Uncertainty principles compared for a three-term power-law potential in three dimensions

(a) A particle in three dimensions has H = −∇² + V with V = r⁴/2 + 2r² − 2/r (ħ²/2m = 1). E₀ is its lowest energy. Find which inequalities for the kinetic energy T bound E₀, and how well.
(b) As in (a), with V = r⁴/2 + 2r² − 4/r.

Bounds are rounded outwards (lower ones down, upper ones up). Gaps and percentages come from the rounded numbers as printed.

(a) The ground state has no node, so work among radial states. Here ∇²ψ = ψ″ + 2ψ′/r, with weight r².

The radial field r^q has divergence (q + 2)r^(q − 1), so Cauchy–Schwarz gives 4T⟨r^(2q)⟩ ≥ (q + 2)²⟨r^(q − 1)⟩². The power means ⟨r^k⟩^(1/k) grow with k.

Hardy, q = −1. T ≥ (1/4)⟨1/r²⟩, so H ≥ U = r⁴/2 + 2r² − 2/r + 1/(4r²), and
  r²(U + 39/10) = r⁶/2 + 2r⁴ + 39r²/10 − 2r + 1/4 = (r − 1/4)²(r⁴/2 + r³/4 + 67r²/32 + 33r/32 + 9961/2944) + (53067/58880)(r − 55/266)² ≥ 0
gives E₀ ≥ −39/10 = −3.9.

Coulomb, q = 0. With s = 1/⟨1/r⟩, T ≥ 1/s², while ⟨r⁴⟩ ≥ s⁴, ⟨r²⟩ ≥ s² and ⟨1/r⟩ = 1/s. So ⟨H⟩ ≥ F = s⁴/2 + 2s² − 2/s + 1/s², and
  s²(F − 1/6) = s⁶/2 + 2s⁴ − s²/6 − 2s + 1 = (s − 2/3)²(s⁴/2 + 2s³/3 + 8s²/3 + 88s/27 + 2443/3726) + (484/207)(s − 109/198)² ≥ 0
gives E₀ ≥ 1/6 > 0.16.

Heisenberg, q = 1. With s = √⟨r²⟩, T ≥ 9/(4s²). But ⟨1/r⟩ ≥ 1/s points the wrong way for −2/r, so the minimum of s⁴/2 + 2s² − 2/s + 9/(4s²), about 2.467, is not shown to be a bound. Numerically it lies above E₀.

Sharing T. A share α holds off the attraction, as αT − 2⟨1/r⟩ ≥ −1/α by q = 0, and the rest uses q = 1, with s = √⟨r²⟩ and T ≥ 9/(4s²). The best share is near 0.53. For α = 1/2 the rest is at least F = s⁴/2 + 2s² + 9/(8s²), and
  s²(F − 97/30) = s⁶/2 + 2s⁴ − 97s²/30 + 9/8 = (s² − 2/3)²(s²/2 + 479/210) + (27/70)(s² − 29/54)² ≥ 0
gives E₀ ≥ −2 + 97/30 = 37/30 > 1.23.

Upper bound. The mean energy of any trial state is at least E₀. The state ψ = e^(−a²r²/2) has ⟨rⁿ⁺²⟩/⟨rⁿ⟩ = (n + 3)/(2a²) and ⟨r⟩ = 2/(√π·a), and kinetic energy 3a²/2. So ⟨H⟩ = 3a²/2 + 15/(8a⁴) + 3/a² − 4a/√π, which has a minimum near a = 1.56, and a = 3/2 gives E₀ ≤ 27/8 + 10/27 + 4/3 − 6/√π = 1097/216 − 6/√π < 1.70.

So 1.23 ≤ E₀ ≤ 1.70, a gap of 12% of the kinetic energy (3.77). Numerically (uncertified) E₀ ≈ 1.588. On the same scale the lower bounds −3.90, 0.16 and 1.23 miss it by 146%, 38% and 9.5%, and the upper by 3.0%.

(b) Hardy, q = −1. T ≥ (1/4)⟨1/r²⟩, so H ≥ U = r⁴/2 + 2r² − 4/r + 1/(4r²), and
  r²(U + 16) = r⁶/2 + 2r⁴ + 16r² − 4r + 1/4 = 16(r − 1/8)² + r⁶/2 + 2r⁴ ≥ 0
gives E₀ ≥ −16.

Coulomb, q = 0. With s = 1/⟨1/r⟩, T ≥ 1/s², while ⟨r⁴⟩ ≥ s⁴, ⟨r²⟩ ≥ s² and ⟨1/r⟩ = 1/s. So ⟨H⟩ ≥ F = s⁴/2 + 2s² − 4/s + 1/s², and
  s²(F + 57/16) = s⁶/2 + 2s⁴ + 57s²/16 − 4s + 1 = (s − 1/2)²(s⁴/2 + s³/2 + 19s²/8 + 9s/4 + 5/8) + (147/32)(s − 3/7)² ≥ 0
gives E₀ ≥ −57/16 > −3.57.

Heisenberg, q = 1. With s = √⟨r²⟩, T ≥ 9/(4s²). But ⟨1/r⟩ ≥ 1/s points the wrong way for −4/r, so the minimum of s⁴/2 + 2s² − 4/s + 9/(4s²), about −0.05145, is not shown to be a bound. Numerically it lies above E₀.

Sharing T. A share α holds off the attraction, as αT − 4⟨1/r⟩ ≥ −4/α by q = 0, and the rest uses q = 1, with s = √⟨r²⟩ and T ≥ 9/(4s²). The best share is near 0.84. For α = 4/5 the rest is at least F = s⁴/2 + 2s² + 9/(20s²), and
  s²(F − 79/40) = s⁶/2 + 2s⁴ − 79s²/40 + 9/20 = (s² − 1/2)²(s²/2 + 9/10) + (8/5)(s² − 3/8)² ≥ 0
gives E₀ ≥ −5 + 79/40 = −121/40 > −3.03.

Upper bound. The state ψ = e^(−ar) has ⟨rⁿ⁺¹⟩/⟨rⁿ⟩ = (n + 3)/(2a), and kinetic energy a². So ⟨H⟩ = a² + 45/(4a⁴) + 6/a² − 4a, which has a minimum near a = 2.56, and a = 5/2 gives E₀ ≤ 25/4 + 36/125 + 24/25 − 10 = −1251/500 < −2.50.

A more flexible state does better. Take ψ = (1 + 7r/3)φ with φ = e^(−7r/2), so that ψ′/φ = −49r/6 − 7/6. Averaging over the normalized φ², ⟨rⁿ⁺¹⟩/⟨rⁿ⟩ = (n + 3)/7, so ⟨1/r⟩ = 7/2, ⟨r⟩ = 3/7, ⟨r²⟩ = 12/49, ⟨r³⟩ = 60/343, ⟨r⁴⟩ = 360/2401, ⟨r⁵⟩ = 360/2401 and ⟨r⁶⟩ = 2880/16807. Then
  norm = ⟨49r²/9 + 14r/3 + 1⟩ = 4/3 + 2 + 1 = 13/3
  kinetic = ⟨2401r²/36 + 343r/18 + 49/36⟩ = 49/3 + 49/6 + 49/36 = 931/36
  potential = ⟨49r⁶/18 + 7r⁵/3 + 205r⁴/18 + 28r³/3 + 2r² − 196r/9 − 56/3 − 4/r⟩ = 160/343 + 120/343 + 4100/2401 + 80/49 + 24/49 − 28/3 − 56/3 − 14 = −89686/2401
and E₀ ≤ (931/36 − 89686/2401)/(13/3) < −2.65.

So −3.03 ≤ E₀ ≤ −2.65, a gap of 6.3% of the kinetic energy (6.07). Numerically (uncertified) E₀ ≈ −2.692. On the same scale the lower bounds −16.00, −3.57 and −3.03 miss it by 219%, 14% and 5.6%, and the upper bounds −2.50 and −2.65 by 3.2% and 0.69%.